Is HgBr₂ linear or bent?

Let ρ be the departure of the Br–Hg–Br angle of HgBr₂ from 180°, in radians, and model the bend as motion in a whole plane with radius ρ. In cm⁻¹,

H = −0.129∇² + V, V = 9395ρ² − 1733ρ⁴ + 325ρ⁶.

V was fitted to MP2/def2-TZVPP energies along a relaxed scan to ρ = 0.8 (rms error 2 cm⁻¹), and K = 0.129 comes from the mass-weighted length of that path's inner part; the rounded numbers define H. Its levels E(n, ℓ) have n radial nodes and angular momentum ℓ. Bound γ = 1 − 4[E(0,1) − E(0,0)]/[E(1,0) − E(0,0)], which is −1 for a harmonic linear molecule and +1 for a rigidly bent one. All claims are about this model, not about experiment.

Bounds, including derived ones, are rounded outwards (lower ones down, upper ones up). Slacks come from the printed numbers.

V is lowest at 180°, with harmonic quantum 2√(0.129·9395) = 69.63. Put t = ρ². The uncertainty relation in sector ℓ is ⟨−∇²⟩⟨t⟩ ≥ (ℓ + 1)², so a line under V(t) gives a bound. V exceeds its tangent at t = b by (−1733 + 650b + 325t)(t − b)², which is nonnegative only for b ≥ 2.66. For ℓ = 0, b = 2.66616 gives −0.03 + 2√(0.129·7084.7884), so E(0,0) ≥ 60.4. For ℓ = 1, b = 2.6662 gives −0.21 + 4√(0.129·7084.8577), so E(0,1) ≥ 120. For ℓ = 2, b = 2.6662 gives −0.21 + 6√(0.129·7084.8577), so E(0,2) ≥ 181.

From above, the radial function ρ^p exp(−kt) has ⟨tʲ⟩ = (p + 1)…(p + j)/(2k)ʲ and kinetic energy 2Kk(1 + ℓ²/p), or 2Kk at ℓ = 0. For ℓ = 0, p = 0 and k = 135 give kinetic energy 34.83000 and ⟨V⟩ = 34.79630 − 0.04754 + 0.00010, so E(0,0) ≤ 69.5789. For ℓ = 1, p = 1 and k = 135 give kinetic energy 69.66000 and ⟨V⟩ = 69.59259 − 0.14263 + 0.00040, so E(0,1) ≤ 139.1104. For ℓ = 2, p = 2 and k = 135 give kinetic energy 104.49000 and ⟨V⟩ = 104.38889 − 0.28527 + 0.00099, so E(0,2) ≤ 208.5947.

Barta's bound, the least local energy Hψ/ψ of a nodeless radial function, can follow the shape of V. The function exp(−102.78t)(1 + 0.534t)^(−60) has local energy

(69.5671 + 72.6017t + 679.667t² − 401.156t³ − 147.075t⁴ + 92.6757t⁵)/(1 + 0.534t)²,

which dips to 69.5660 at t = 0.0013 and 69.7107 at t = 1.8. The table gives its minimum, checked by Sturm's theorem, and each bound's slack, which is its distance to the opposite bound in the last row of the final table, relative to the zero-point energy 69.58.

ℓ | Barta's function | bound | slack | slack of the tangent | slack from above
0 | exp(−102.78t)(1 + 0.534t)^(−60) | 69.566 | 0.018% | 13% | 0.00025%
1 | ρ exp(−110.86t)(1 + 1.2t)^(−20) | 139.049 | 0.088% | 27% | 0.00075%
2 | ρ² exp(−102.69t)(1 + 0.535t)^(−60) | 208.567 | 0.038% | 40% | 0.0018%

E(1,0) has a node, so Barta's bound does not reach it. Write V = −160.38 + 7144.55ρ² + (22 + 325ρ²)(ρ² − 2.7)², and replace the square of R = ρ² − 2.7 by RPR ≤ R², where P projects on N states of the oscillator in front (and likewise for ρR, with ρ times those states), as Bazley and Fox do. That lowers every level and leaves a finite matrix. With Ritz values from above, in N + 2 states:

N | E(0,0) | E(0,1) | E(0,2) | E(1,0) | γ | time
1 | [29, 70] | [88, 140] | [148, 209] | [72, 209] | [−221, 1] | 10 ms
2 | [69.564, 69.579] | [139.062, 139.110] | [208.48, 208.60] | [156, 209] | [−2.3, −0.9] | 10 ms
3 | [69.578675, 69.578724] | [139.10968, 139.10989] | [208.59294, 208.59349] | [208.40, 208.55] | [−1.0035, −1.0013] | 10 ms
4 | [69.578723, 69.578724] | [139.10988, 139.10989] | [208.59348, 208.59349] | [208.54519, 208.54598] | [−1.00138, −1.00136] | 10 ms

So in this model HgBr₂ is close to the linear limit. E(1,0) − E(0,2), which is zero for an oscillator, lies in [−0.04830, −0.04750].

Gaps and ratios use the printed bounds unless stated. Intermediate decimals and uncertified values are each rounded from full precision. The verdict uses the row N = 4.